Handy–Bessis bounds for a symmetric top in the potential −3 cos θ + 2 cos²θ + 2 cos³θ, with M = 1 and K = 2

A symmetric top, whose axis is at an angle θ to a field, has H = J² + V with V = −3 cos θ + 2 cos²θ + 2 cos³θ. Energies are in units of the rotational constant B, and leave out the constant (A − B)K². The angular momentum is M = 1 about the field and K = 2 about the axis, and J is not truncated. Bound the lowest level of this sector, E₀.

Bounds, including derived ones, are rounded outwards (lower ones down, upper ones up). Widths and widening factors come from the printed numbers, and keep two significant digits.

Let z = cos θ, with a prime for d/dz. The lowest state has no node, so μₜ = ∫zᵗ Gψ dz, with G = (1 − z)^(1/2) (1 + z)^(3/2), are the moments of a positive measure. For a test function Gh, (H − E)Gh = GR with
  R = (z² − 1)h″ + (6z − 2)h′ + (2z³ + 2z² − 3z + 6 − E)h.
At E = E₀, ∫GRψ dz = 0. Taking h = zᵗ gives
  2μₜ₊₃ + 2μₜ₊₂ − 3μₜ₊₁ + [(t + 2)(t + 3) − E]μₜ − 2tμₜ₋₁ − t(t − 1)μₜ₋₂ = 0
With μ₀ = 1, in terms of E, μ₁ and μ₂,
  μ₃ = −3 + 0.5E + 1.5μ₁ − μ₂
  μ₄ = 4 − 0.5E − 7.5μ₁ + 0.5Eμ₁ + 2.5μ₂
  μ₅ = −7.5 + 1.25E + 11.75μ₁ − 0.5Eμ₁ − 14μ₂ + 0.5Eμ₂
  μ₆ = 58.5 − 11E + 0.25E² − 42.5μ₁ + 2Eμ₁ + 35.75μ₂ − Eμ₂

Their Hankel matrix must be positive, also when weighted by 1 − z². For instance,
  μ₂μ₄ − μ₃² = −9 + 3E − 0.25E² + 9μ₁ − 1.5Eμ₁ − 2μ₂ + 0.5Eμ₂ − 2.25μ₁² − 4.5μ₁μ₂ + 0.5Eμ₁μ₂ + 1.5μ₂² ≥ 0
Where that fails, some h has R > 0, which the integral above forbids at E₀. At E = 5,
  h = z + 100
  h′ = 1
  h″ = 0
  R = 2z⁴ + 202z³ + 197z² − 293z + 98
R is positive for −1 < z < 1, with minimum 24 at z ≈ 0.442. As h > 0 too, the local energy E + R/h exceeds E, and E₀ > 5 (Barta).
At E = 5.7,
  h = −z³ − 1.3z² + 2.6z + 9.4
  h′ = −3z² − 2.6z + 2.6
  h″ = −6z − 2.6
  R = −2z⁶ − 4.6z⁵ + 5.6z⁴ + 3.6z³ − 1.59z² − 0.62z + 0.22
R is positive for −1 < z < 1, with minimum 0.017 at z ≈ 0.331. Also h > 0, so E₀ > 5.7.
At E = 8,
  h = −z − 6
  h′ = −1
  h″ = 0
  R = −2z⁴ − 14z³ − 9z² + 14z + 14
R is positive for −1 < z < 1, with minimum 3.0 at z ≈ −0.951. Here h < 0, so the local energy E + R/h is below E, and E₀ < 8.
At E = 5.75,
  h = z³ + 1.5z² − 2.7z − 9.4
  h′ = 3z² + 3z − 2.7
  h″ = 6z + 3
  R = 2z⁶ + 5z⁵ − 5.4z⁴ − 4.45z³ + 4.675z² − 0.675z + 0.05
R is positive for −1 < z < 1, with minimum 0.023 at z ≈ 0.0833. Here h < 0, so the local energy E + R/h is below E, and E₀ < 5.75.
The table has the best bounds found as more moments are used, each with an exactly checked h. Diagonalization guides the search for E. The interval's width is relative to the first excitation energy in this sector, E₁ − E₀ ≈ 6.74.

moments up to | matrix size | E₀ | width | seconds
z⁴ | 3 | [5.29, 7.6] | 0.34 | 0.03
z⁶ | 4 | [5.709, 5.742] | 0.0049 | 0.04
z⁸ | 5 | [5.7256, 5.7291] | 5.2×10⁻⁴ | 0.04
z¹⁰ | 6 | [5.728140, 5.72825] | 1.6×10⁻⁵ | 0.05
z¹² | 7 | [5.7281736, 5.72817461] | 1.5×10⁻⁷ | 0.07

With moments up to z⁶: leaving out the matrix weighted by 1 − z² widens the interval to [−56.0, 6.10], by a factor of 1900.

E₀ is concave in the coefficient of z in V, with slope ⟨z⟩. The same method gives E₀ ≥ 5.5017832 at −3.6 and E₀ ≥ 5.9426172 at −2.4. The chords to E₀ ≤ 5.72817461 at −3 put ⟨z⟩ in [0.357, 0.378], and diagonalization gives 0.368.

Perturbation theory about the free top multiplies its lowest state by 1 + h₁ + h₂ + …, with
  h₁ = (25z − 15z² − 7z³)/84
  h₂ = (−2847585z + 5201985z² − 4871825z³ − 1023855z⁴ + 1354752z⁵ + 308700z⁶)/122245200
Its partial sums, of the terms as rounded, compare with the best bounds on E₀ as follows.

order | energy term | sum | (sum − nearer bound)/(E₁ − E₀)
0 and 1 | 121/21 ≈ 5.761904762 | 5.761904762 | 0.0050
2 | −436/11319 ≈ −0.038519304 | 5.723385458 | −7.1×10⁻⁴
3 | ≈ 0.005501085 | 5.728886543 | 1.1×10⁻⁴
4 | ≈ −0.000802541 | 5.728084002 | −1.3×10⁻⁵
5 | ≈ 0.000097868 | 5.728181870 | 1.1×10⁻⁶
6 | ≈ −0.000007387 | 5.728174483 | inside the bounds

Let E* be the lowest level for M = 2. With test functions (1 + z)² h,
  R = (z² − 1)h″ + (6z − 4)h′ + (2z³ + 2z² − 3z + 6 − E)h
  2μₜ₊₃ + 2μₜ₊₂ − 3μₜ₊₁ + [(t + 2)(t + 3) − E]μₜ − 4tμₜ₋₁ − t(t − 1)μₜ₋₂ = 0
  μ₃ = −3 + 0.5E + 1.5μ₁ − μ₂
  μ₄ = 5 − 0.5E − 7.5μ₁ + 0.5Eμ₁ + 2.5μ₂
  μ₅ = −8.5 + 1.25E + 13.75μ₁ − 0.5Eμ₁ − 14μ₂ + 0.5Eμ₂
At E = 5.82,
  h = −z³ − 3z² + z + 16.7
  h′ = −3z² − 6z + 1
  h″ = −6z − 6
  R = −2z⁶ − 8z⁵ − z⁴ + 20.22z³ − 0.14z² − 13.92z + 5.006
R is positive for −1 < z < 1, with minimum 0.12 at z ≈ 0.572. Also h > 0, so E* > 5.82.
At E = 5.9,
  h = z³ + 10z² − 6.5z − 33.4
  h′ = 3z² + 20z − 6.5
  h″ = 6z + 20
  R = 2z⁶ + 22z⁵ + 4z⁴ − 85.7z³ + 81.7z² − 25.45z + 2.66
R is positive for −1 < z < 1, with minimum 0.029 at z ≈ 0.846. Here h < 0, so the local energy E + R/h is below E, and E* < 5.9.
Moments up to z¹² put E* in [5.8761888, 5.87618976], and E* − E₀ in [0.14801419, 0.14801616].